Temple and Lehmann bounds for a sum of two powers in the s wave

In the continuum in three dimensions, H = −∇² + V(r) (ħ = 1, mass ½), with V(r) = r² + √r. Bound the lowest level E with ℓ = 0, using N-term polynomials in r times r e^(−1.25r) or in r² times r e^(−0.5r²) as reduced radial functions. Errors are relative to the kinetic energy.

Bounds are rounded outwards (lower ones down, upper ones up), and Temple's parameter ρ is rounded down; the bound on V may have an extra margin. Errors and the gap come from the printed numbers.

Temple's bound, E ≥ ⟨H⟩ − σ²/(ρ − ⟨H⟩) with σ² = ⟨H²⟩ − ⟨H⟩², follows from (H − E)(H − ρ) ≥ 0. It needs a ρ above ⟨H⟩ and no higher than the rest of this sector's spectrum. Interval arithmetic shows V ≥ −0.007 + r². That harmonic potential, a constant plus b²r² with b = 1, adds b(4n + 3) to that constant for n nodes. It therefore has its second level at −0.007 + 1·7 ≈ 6.993, so take ρ = 6.993. For reference, node counting gives 4.02534629 < E < 4.02534631, with a kinetic energy near 1.63. The tables give the N-term Ritz upper bound, that state's variance and Temple bound, and Lehmann's lower bound. Brackets give errors from the middle of the node count's interval.

For u = r e^(−1.25r), Hu/u = 2.5/r − 1.5625 + √r + r². ⟨1/r⟩ = 5/4 = 1.25, ⟨√r⟩ = 3√10 √π/16 ≈ 1.05094 and ⟨r²⟩ = 1.92, so ⟨H⟩ ≈ 4.53344. The square is 6.25/r² − 7.8125/r + 5/√r + 2.44140625 − 3.125√r + 6r − 3.125r² + 2r^(5/2) + r⁴, so ⟨H²⟩ ≈ 19.531250 − 9.765625 + 5.254679 + 2.441406 − 3.284175 + 7.200000 − 6.000000 + 5.296717 + 9.216000 ≈ 29.89025 and σ² ≈ 9.3382. Temple subtracts 9.3382/2.4596 ≈ 3.797.
With u normalized and ru added, the matrices of 1, H and H² are S ≈ [[1, 1.2], [1.2, 1.92]], H ≈ [[4.53344, 5.93631], [5.93631, 12.8644]] and G ≈ [[29.8903, 35.6771], [35.6771, 125.553]]. From the unrounded entries, Ritz's equation is λ² − 15.2529λ + 48.0833 ≈ 0. Lehmann's bound, the best Temple bound in the span, is the root below ρ of det(G − ρH − λ(H − ρS)), here λ² − 24.7930λ + 21.2133 ≈ 0.
N | Ritz | its σ² | its Temple bound | Lehmann
1 | 4.54 (32%) | 9.34 | 0.73 (202%) | 0.73 (202%)
2 | 4.46 (27%) | 11.98 | −0.27 (264%) | 0.88 (193%)
3 | 4.23 (13%) | 4.16 | 2.72 (80%) | 3.39 (39%)
4 | 4.064 (2.4%) | 1.24 | 3.64 (24%) | 3.86 (10%)
6 | 4.043 (1.1%) | 1.13 | 3.65 (23%) | 3.92 (6.5%)
8 | 4.0270 (0.10%) | 0.117 | 3.987 (2.4%) | 4.012 (0.82%)
At N = 8 (50 ms), the Ritz state's innermost 1% of probability carries 22% of σ², and its outermost 1% carries 70%.

For u = r e^(−0.5r²), Hu/u = 3 + √r. ⟨√r⟩ ≈ 1.037051, so ⟨H⟩ ≈ 4.037051. The square is 9 + 6√r + r, so ⟨H²⟩ ≈ 9.000000 + 6.222306 + 1.128379 ≈ 16.350685 and σ² ≈ 0.05290. Temple subtracts 0.05290/2.956 ≈ 0.01790.
Adding r²u gives S ≈ [[1, 1.5], [1.5, 3.75]], H ≈ [[4.03705, 6.31484], [6.31484, 22.2408]] and G ≈ [[16.3507, 27.6828], [27.6828, 148.614]]. From the unrounded entries, Ritz's equation is λ² − 12.29015λ + 33.27339 ≈ 0. Lehmann's is λ² − 12.34550λ + 33.48098 ≈ 0.
N | Ritz | its σ² | its Temple bound | Lehmann
1 | 4.03706 (0.72%) | 0.05290 | 4.0191 (0.38%) | 4.0191 (0.38%)
2 | 4.0265 (0.071%) | 0.0107 | 4.0228 (0.16%) | 4.0228 (0.16%)
3 | 4.02562 (0.017%) | 0.00403 | 4.0242 (0.070%) | 4.0242 (0.070%)
4 | 4.025444 (0.0060%) | 0.002057 | 4.02475 (0.037%) | 4.02475 (0.037%)
6 | 4.025372 (0.0016%) | 0.000823 | 4.02509 (0.016%) | 4.02509 (0.016%)
8 | 4.0253562 (0.00061%) | 0.000438 | 4.02520 (0.0090%) | 4.02520 (0.0090%)
At N = 8 (40 ms), the Ritz state's innermost 1% of probability carries 46% of σ², and its outermost 1% carries 10%. The node count's ρ = 8.24 would take Lehmann's bound to 4.025255 (0.0056%).

With ρ = 6.993, the tables give at best 4.02520 ≤ E ≤ 4.0253562, a gap of 0.0096%.